TM gap above band 5 of a rectangular photonic crystal of round rods, with plane group p2mm

Light in the plane of an infinite crystal obeys −∇²E = (2πν)² εE, for the field perpendicular to the plane, where ν is 1 over the vacuum wavelength. The cell is spanned by perpendicular vectors of lengths 1 and 0.8. With centres in fractional coordinates, ε = 12 in discs of radius 0.1 centred at (0.35, 0.3), (0.35, 0.7), (0.65, 0.3) and (0.65, 0.7); ε = 12 in a disc of radius 0.05 centred at (0, 0); and ε = 1 elsewhere. Bound max ν₅(k) and min ν₆(k) over the Brillouin zone.

Bounds, including that on |k|, are rounded outwards (lower ones down, upper ones up). So are the percentages that bound gap/midgap, which come from the printed bounds on ν.

Wave vectors are listed in the reciprocal basis, so exp(2πi G·r) is periodic for integers G = (h, j), and |G|² = h² + 1.5625j². The discs fill f = 4×π×0.1²/0.8 ≈ 0.1571 and π×0.05²/0.8 ≈ 0.009817 of the cell. So ε has mean 2.836 and Fourier coefficients 11 × Σ f F S, where F = 2J₁(x)/x at x = 2π|G| × radius, and S is the mean of exp(−2πi G·r) over the centres. These are the first few, with each entry calculated from unrounded values:

G | G² | x | F | S | coefficient
(1, 0) | 1 | 0.63, 0.31 | 0.951, 0.988 | −0.588, 1 | −0.860
(0, 1) | 1.5625 | 0.79, 0.39 | 0.925, 0.981 | −0.309, 1 | −0.388
(1, 1) | 2.5625 | 1.01, 0.50 | 0.879, 0.969 | 0.182, 1 | 0.380
(2, 0) | 4 | 1.26, 0.63 | 0.815, 0.951 | −0.309, 1 | −0.333
(2, 1) | 5.5625 | 1.48, 0.74 | 0.749, 0.933 | 0.095, 1 | 0.224
(0, 2) | 6.25 | 1.57, 0.79 | 0.722, 0.925 | −0.809, 1 | −0.909
(1, 2) | 7.25 | 1.69, 0.85 | 0.682, 0.913 | 0.476, 1 | 0.659

Write [g] for a function's matrix in the kept plane waves. Ritz's method, with [ε], gives upper bounds. By Cauchy–Schwarz, multiplication by a positive g is at least the operator that is [1/g]⁻¹ on those waves and 0 on the rest. Apply that to g = c − ε, with a constant c > 12. The omitted waves then decouple and see ε = c. So replacing [ε] by c − [1/g]⁻¹ gives lower bounds, so long as each omitted wave has |k + G|² ≥ cν².

Symmetry and time reversal leave 1/4 of the zone, a quadrilateral with corners Γ = (0, 0), X = (1/2, 0), Y = (0, 1/2) and S = (1/2, 1/2). There |k| ≤ 0.8004, so c = (least omitted |G| − 0.8004)²/1.05², rounded down, serves up to ν = 1.05. Where a coarse search puts the edges:

waves | next G² | c | ν₅ at S | ν₆ at Y | time
15 | 6.25 | 2.62 | ≤ 0.844, no lower bound | ≤ 0.924, no lower bound | 3 ms
47 | 18.0625 | 10.7 | ≤ 0.772, no lower bound | ≤ 0.902, no lower bound | 7 ms
133 | 55.0625 | 39.7 | [0.740, 0.757] | [0.863, 0.876] | 41 ms
353 | 140.5625 | 110 | [0.7512, 0.7538] | [0.8715, 0.8741] | 0.4 s

With 353 waves, the symmetry points and corners have:

k | vacuum ν² | ν₅ | ν₆
Γ | 0, 1 (×2), 25/16 (×2), 41/16 (×4) | [0.641, 0.644] | [0.885, 0.889]
X | 1/4 (×2), 29/16 (×4) | [0.713, 0.717] | [0.895, 0.899]
Y | 0.39 (×2), 1.39 (×4) | [0.713, 0.717] | [0.871, 0.875]
S | 0.64 (×4), 2.64 (×4) | [0.751, 0.754] | [0.970, 0.972]

The quadratic form is convex in k. So on a triangle, the top Ritz value in the centre's five lowest states is greatest at a corner, and bounds ν₅ from above. Five triangles give ν₅ ≤ 0.7901:

corners | its ν there
Γ, Y, (1/4, 1/4) | 0.6724, 0.7592, 0.7206
Γ, X, (1/4, 1/4) | 0.6715, 0.7563, 0.7164
(1/4, 1/4), Y, S | 0.7287, 0.7448, 0.7901
(1/4, 1/4), X, (1/2, 1/4) | 0.7283, 0.7283, 0.7424
(1/4, 1/4), (1/2, 1/4), S | 0.7317, 0.7423, 0.7761

For ν₆, take the lower-bound form, replace it by its tangent in k at the centre, and add a large penalty, of rank five, on its own five lowest states there. The least eigenvalue is then at most ν₆², and concave in k, so it's least at a corner. Five triangles give ν₆ ≥ 0.8322:

corners | its ν there
Γ, (0, 1/4), (1/4, 1/4) | 0.8620, 0.8959, 0.9090
Γ, X, S | 0.8322, 0.8668, 0.8503
(0, 1/4), Y, (1/4, 1/4) | 0.8955, 0.8379, 0.9096
(1/4, 1/4), Y, (1/4, 1/2) | 0.9049, 0.8469, 0.8922
(1/4, 1/4), (1/4, 1/2), S | 0.9043, 0.8955, 0.9520

Now bisect the worst cell repeatedly, each half keeping its parent's bound if that is better.

triangles | max ν₅ ≤ | min ν₆ ≥ | gap/midgap ≥ | time
2 + 2 | 0.8293 | 0.8048 | not proved | 0.1 s
5 + 5 | 0.7901 | 0.8322 | 5.1% | 0.5 s
20 + 20 | 0.7542 | 0.8707 | 14.3% | 1.8 s
80 + 80 | 0.7538 | 0.8715 | 14.4% | 7.4 s

So 0.7538 < ν < 0.8715 has no TM mode. Conversely ν₅ ≥ 0.7512 at S and ν₆ ≤ 0.8741 at Y, which encloses both edges and limits the ratio to 15.2%. Before rounding, the cutoff's uncertainty in those two levels makes up nearly all of the enclosures' combined width. Those two Ritz states hold 79% and 50% of their electric energy where ε = 12.

TE modes fill this gap: band 4 runs from below 0.724 at S to above 0.958 at X.

With 147 waves and other sizes:

radius | max ν₅ | min ν₆
0.085, 0.035 | [0.825, 0.858] | [0.931, 0.947]
0.095, 0.045 | [0.762, 0.788] | [0.884, 0.902]
0.105, 0.055 | [0.708, 0.727] | [0.827, 0.855]
0.115, 0.065 | [0.664, 0.678] | [0.764, 0.788]

Raising ε anywhere lowers every frequency, so 0.788 < ν < 0.827 stays free of TM modes even if each radius errs independently by up to 0.005.